Boundary terms in a cluster bound for the Hubbard model of polypyrrole

An infinite chain of C4H3N units is modelled by one π orbital on each of the sites A, B, C, D (carbon); E (NH). Each cell's bonds, with the far end's cell offset in brackets, are of four types:
  α: A–B, C–D, with t = 2.6
  β: B–C, with t = 2.2
  γ: D–A(1), with t = 2.2
  δ: A–E, D–E, with t = 2.1
Coordination numbers are 3 for A and D, and 2 for B, C and E.

  H = −Σ_bonds t T_ij + Σ_sites [(U/2) q_i² + ε q_i],

with T_ij = Σ_σ (c†_iσ c_jσ + h.c.) and q_i = n_i − Z_i. Here U = 5; ε = 0, Z = 1 on A, B, C and D; ε = −1, Z = 2 on E. Energies are in eV. There is n = 1 electron per site (the neutral chain has 6 per cell, so it is doped), and e is the ground-state energy per site.

Take the cluster B0 C0 D0 E0 A1, with sites numbered 1 to 5 in that order. Sites are named by position, so B1 is site B of cell 1. Which equalities between the means of equivalent operators raise its lower bound on e most, once the weights of H's own terms are optimized?

Bounds are rounded outwards (lower ones down, upper ones up). Gaps and percentages come from the printed numbers.

Averaging a ground state over the lattice's symmetries keeps its energy and gives equivalent terms equal means. The equivalent sites are A ~ D and B ~ C. So if a cluster operator h has the same total coefficient, for each type of term, as one cell of H − μ Σ q_i, then 5e + μ = ⟨h⟩, which is at least the lowest level λ of h over all sectors of particle number and Sᶻ. Each bound has its own best μ, and a cluster's means refer to a mixture of the lowest states of h with the right density. The cluster has the bonds α 23, β 12, γ 35, δ 34. Equal weights give
  h = −5.2 T_23 − 2.2(T_12 + T_35) − 4.2 T_34 + 2.5(q_1² + q_2² + q_3² + q_4² + q_5²) − q_4 − μ[(q_1 + q_2 + q_3 + q_4 + q_5)],
and e ≥ −2.2185 at μ ≈ −0.67. The largest sector has 100 states. Some of the means that should agree are (uncertified)
  q_3² 0.459, q_5² 0.144;
  q_1² 0.364, q_2² 0.400;
  q_3 −0.167, q_5 −0.111;
  q_1 −0.264, q_2 −0.044.
The optimized weights, at μ = −1.71, round to
  h = −5.2 T_23 − 2.2 T_12 − 2.2 T_35 − 4.2 T_34 + 5.06 q_3² − 0.06 q_5² + 0.78 q_1² + 4.22 q_2² + 2.5 q_4² + 0.71 q_4 + 3.04 q_3 + 0.38 q_5 + 0.6 q_1 + 2.82 q_2.
With 0, 1, 2, … electrons the lowest levels are about 11.74, 1.30, −7.15, −10.34, −12.045, −12.048, −12.050, −10.04, −7.48, 3.02, 16.84. The proved minimum gives e ≥ [−12.0503 + 1.71]/5 ≥ −2.0681. A separate certificate, not shown, has less rounded coefficients, and its own minimum over all particle numbers gives −2.0677.

Upper bounds come from trial states. Uncorrelated sites, filled at random so as to minimize just the on-site terms, have energy 0.5. A Hartree–Fock state in a doubled cell (local spins up to 0.10, hardly any net spin) gives e ≤ −1.5963. Matrix-product states of bond dimension 16, 40 and 100 give e ≤ −1.6619, −1.7064 and −1.7150. A gap is the distance from a lower bound to −1.7150, relative to the energy 0.5 + 1.7150 = 2.2150 gained over the uncorrelated sites.

If operators F and G are equivalent in the lattice, a multiple of F − G may be added to h, and the best one forces ⟨F⟩ = ⟨G⟩. We write S_i for the spin at i, X_ij = Σ_σ (c†_iσ c_jσ + h.c.)(n_i,−σ − ½), Y_ij = Σ_σ (c†_iσ c_jσ + h.c.)(n_i,−σ − n_j,−σ)², S_ij = ½ c†_i σ c_j + h.c. (σ being the Pauli matrices) and R_kij = c†_k↑ c†_k↓ (c_i↓ c_j↑ + c_j↓ c_i↑) + h.c. For the five types of operator whose means disagree most, among simple ones on up to three orbitals, imposing just the most violated relation gives
  T_24 − T_14, with mean 0.596: e ≥ −2.0214;
  Y_24 − Y_14, with mean 0.380: e ≥ −2.0319;
  X_42 − X_41, with mean 0.224: e ≥ −2.0335;
  q_1² T_24 − q_2² T_14, with mean 0.204: e ≥ −2.0356;
  S_1·S_24 − S_2·S_14, with mean 0.183: e ≥ −2.0333.
Each step below makes such trials and keeps the best, reoptimizing all coefficients. An arrow is a translation, and ~ another symmetry.
step | F | G | their sites | ⟨F⟩, ⟨G⟩ before | both after | lower bound | its rise as a share of the starting gap
1 | T_24 | T_14 | C0 E0 ~ B0 E0 | −0.192, −0.788 | −0.433 | −2.0214 | 13%
2 | X_24 | X_14 | C0 E0 ~ B0 E0 | 0.071, 0.052 | 0.067 | −2.0210 | 0.1%
3 | S_2·S_4 | S_1·S_4 | C0 E0 ~ B0 E0 | −0.011, −0.024 | −0.018 | −2.0189 | 0.6%
4 | X_12 | X_21 | B0 C0 ~ C0 B0 | −0.106, −0.125 | −0.117 | −2.0184 | 0.1%
5 | q_2 q_4² | q_1 q_4² | C0 E0 ~ B0 E0 | −0.008, −0.018 | −0.013 | −2.0181 | 0.1%
6 | X_35 | X_53 | D0 A1 ~ A1 D0 | −0.124, −0.138 | −0.128 | −2.0178 | 0.1%
7 | R_214 | R_124 | C0 B0 E0 ~ B0 C0 E0 | −0.122, −0.127 | −0.123 | −2.0178 | 0%

Optimizing the weights of H's terms imposes 4 relations and gives −2.0677. Whole families, with P_ij = c†_i↑ c†_i↓ c_j↓ c_j↑ + h.c., add to that:
family | more relations | lower bound | share of that gap closed
+ T_ij | 1 | −2.0214 | 13%
+ Y_ij | 1 | −2.0319 | 10%
+ X_ij | 4 | −2.0321 | 10%
+ S_k·S_ij | 1 | −2.0333 | 10%
+ q_k² T_ij | 1 | −2.0356 | 9.1%
+ S_i·S_j | 1 | −2.0443 | 6.6%
+ R_kij | 1 | −2.0459 | 6.2%
+ q_k T_ij | 1 | −2.0587 | 2.6%
+ P_ij | 1 | −2.0609 | 1.9%
+ q_i q_j² | 4 | −2.0610 | 1.9%
+ q_i q_j | 1 | −2.0610 | 1.9%
+ q_k² S_i·S_j | 1 | −2.0615 | 1.8%
+ q_k S_i·S_j | 1 | −2.0670 | 0.2%
+ q_i² q_j² | 1 | −2.0670 | 0.2%
+ the families on up to two orbitals together | 14 | −2.0178 | 14%
+ the families on up to three orbitals together | 20 | −2.0175 | 14%
The first eight families' largest mismatches at the optimized weights are T_24 −0.192 against T_14 −0.788; Y_24 −0.119 against Y_14 −0.499; X_42 −0.066 against X_41 −0.290; S_1·S_24 0.270 against S_2·S_14 0.087; q_1² T_24 −0.118 against q_2² T_14 −0.322; S_2·S_4 0.015 against S_1·S_4 −0.081; R_214 −0.061 against R_124 −0.226; q_1 T_24 0.239 against q_2 T_14 0.138.
The last row took 0.2 s from a warm start, and the seven chosen relations reach 99.4% of its gain over their starting point.

The gap 0.3025 of the best bound splits among the terms of H by the difference of their uncertified means:
term | coefficient per site | mean in the bound | in the best trial state | part of the gap
q_i² on A and D | 1 | 0.4283 | 0.4306 | 0.0023
q_i² on B and C | 1 | 0.3809 | 0.3731 | −0.0078
q_i² on E | 0.5 | 0.3137 | 0.3262 | 0.0063
q_i on E | −0.2 | −0.2907 | −0.3022 | 0.0023
T_ij on α bonds | −1.04 | 1.0737 | 1.0235 | 0.0522
T_ij on β bonds | −0.44 | 1.3435 | 1.2777 | 0.0290
T_ij on γ bonds | −0.44 | 0.8851 | 0.9507 | −0.0289
T_ij on δ bonds | −0.84 | 1.1242 | 0.8301 | 0.2470
These approximate parts add up to 0.3024.

Result: −2.0175 ≤ e ≤ −1.7150 eV, a gap of 14%. The lower bound comes from adding the families on up to three orbitals together, by a separate certificate that is not shown. The best mean-field energy found, −1.5963, is too high by 0.1187 to 0.4212.